Rydberg blockade on a line of 26, at detuning Δ = 1

26 atoms are numbered along a line, and atoms up to three places apart are blockaded. No such pair may be doubly excited. In units of half the Rabi frequency, H = −Σ σˣᵢ − Δk on the allowed configurations, where k counts excited atoms and Δ = 1. Bound the lowest energy E₀.

Bounds, including those on Hψ/ψ, ⟨k⟩ and the cliques' levels, are rounded outwards (lower ones down, upper ones up). Widths come from the printed bounds.

Keeping the blockade only inside the cliques {1,2,3,4}, {5,6}, {7,8,9,10}, {11,12,13,14}, {15,16,17,18}, {19,20,21,22}, {23,24,25,26} enlarges the space, which can only lower the energy. Each clique is then a superatom whose drive grows as √size, with lowest level −(1 + √(1 + 4×4))/2 > −2.562 and −(1 + √(1 + 4×2))/2 = −2, so E₀ ≥ −6×2.562 − 2 = −17.372.

Off-diagonal elements are ≤ 0, so E₀ ≥ min Hψ/ψ for any ψ > 0 (Barta). The N(k) configurations with k excitations leave at most F(k) atoms free to be excited. Take ψ = 0.67ᵏ. Then Hψ/ψ (last column) is lowest for an excited set that leaves the most free:
k | N | such a set | its free atoms | F | −k/0.67 − k − 0.67F ≥
0 | 1 | {} | {1…26} | 26 | −17.42
1 | 26 | {1} | {5…26} | 22 | −17.24
2 | 253 | {1,5} | {9…26} | 18 | −17.05
3 | 1140 | {1,5,9} | {13…26} | 14 | −16.86
4 | 2380 | {1,5,9,13} | {17…26} | 10 | −16.68
5 | 2002 | {1,5,9,13,17} | {21…26} | 6 | −16.49
6 | 462 | {1,5,9,13,17,21} | {25,26} | 2 | −16.3
7 | 8 | {1,5,9,13,17,21,25} | {} | 0 | −17.45
So this ψ gives E₀ ≥ −17.45. From above, ψ = 0.6ᵏ weights the rows by N×0.36ᵏ ≈ 1, 9.36, 32.8, 53.2, 40.0, 12.1, 1.01, 0.00627. The unrounded weights give ⟨k⟩ ≥ 3.085, so E₀ ≤ −(1 + 2/0.6)⟨k⟩ ≤ −13.36.

Now let ψ be any function of k. Barta gives E₀ ≥ −16.67 if every ratio r(k) = ψ(k+1)/ψ(k) has F(k)r(k) ≤ 16.67 − k − k/r(k−1). Rounding each down:
  r(0) = 16.67/26 → 0.6411
  r(1) = (16.67 − 1 − 1/0.6411)/22 → 0.6413
  r(2) = (16.67 − 2 − 2/0.6413)/18 → 0.6417
  r(3) = (16.67 − 3 − 3/0.6417)/14 → 0.6424
  r(4) = (16.67 − 4 − 4/0.6424)/10 → 0.6443
  r(5) = (16.67 − 5 − 5/0.6443)/6 → 0.6516
  r(6) = (16.67 − 6 − 6/0.6516)/2 → 0.7309
and finally 16.67 − 7 − 7/0.7309 ≈ 0.093 ≥ 0. This is a tridiagonal eigenproblem with squared off-diagonals (k+1)F(k) = 26, 44, 54, 56, 50, 36, 14. Rayleigh's upper bound replaces F(k) by its mean (k+1)N(k+1)/N(k), giving 26, 2²×253/26 ≈ 38.9, 3²×1140/253 ≈ 40.6, 4²×2380/1140 ≈ 33.4, 5²×2002/2380 ≈ 21.0, 6²×462/2002 ≈ 8.31, 7²×8/462 ≈ 0.848.

Or each excited atom brings its own factor:
atoms | neighbours | factor | true occupation ≈
1, 26 | 1: {2,3,4} | 0.72 | 0.38
2, 25 | 2: {1,3,4,5} | 0.72 | 0.14
3, 24 | 3: {1,2,4,5,6} | 0.56 | 0.06
4, 23 | 4: {1,2,3,5,6,7} | 0.56 | 0.03
5, 22 | 5: {2,3,4,6,7,8} | 0.72 | 0.17
6, 21 | 6: {3,4,5,7,8,9} | 0.72 | 0.15
7, 20 | 7: {4,5,6,8,9,10} | 0.56 | 0.11
8, 19 | 8: {5,6,7,9,10,11} | 0.56 | 0.08
9, 18 | 9: {6,7,8,10,11,12} | 0.72 | 0.11
10, 17 | 10: {7,8,9,11,12,13} | 0.72 | 0.13
11, 16 | 11: {8,9,10,12,13,14} | 0.56 | 0.12
12, 15 | 12: {9,10,11,13,14,15} | 0.56 | 0.11
13, 14 | 13: {10,11,12,14,15,16} | 0.72 | 0.11
Of the 6272 configurations, none is worse than the first of these three:
  none excited, all free: −14×0.72 − 12×0.56 ≥ −16.800
  {1,5,9,13,17,21,25} excited, none free: −7 − 7/0.72 ≥ −16.723
  {1,5,9,13,17,21,26} excited, none free: −7 − 7/0.72 ≥ −16.723
So E₀ ≥ −16.800, against −17.45 with one factor.

Barta's and Rayleigh's bounds, each optimized separately, with parameters counted after symmetry and widths relative to the 6.7433 that driving provably gains below −7:
  ψ(k), from the two tridiagonal eigenvalues (7 parameters): [−16.6680, −13.4059], 48%
  a factor per excited atom (13 parameters): [−16.7497, −13.5946], 47%
  × a function of k (19 parameters, 0.1 s): [−15.9381, −13.6170], 34%
  × a factor per free atom (31 parameters, 0.5 s): [−14.1965, −13.7279], 6.9%
  × pair factors at distance 2 in the blockade graph (51 parameters, 2 s): [−13.9235, −13.7340], 2.8%
  eigenvector (all 6272 configurations): [−13.7434, −13.7433]

Eigenvectors also give E₀ ≥ −12.9239 at Δ = 0.75 and −14.6329 at 1.25. By concavity in Δ, the ground state's ⟨k⟩ lies between 4(13.7433 − 12.9239) = 3.2776 and 4(14.6329 − 13.7433) = 3.5584.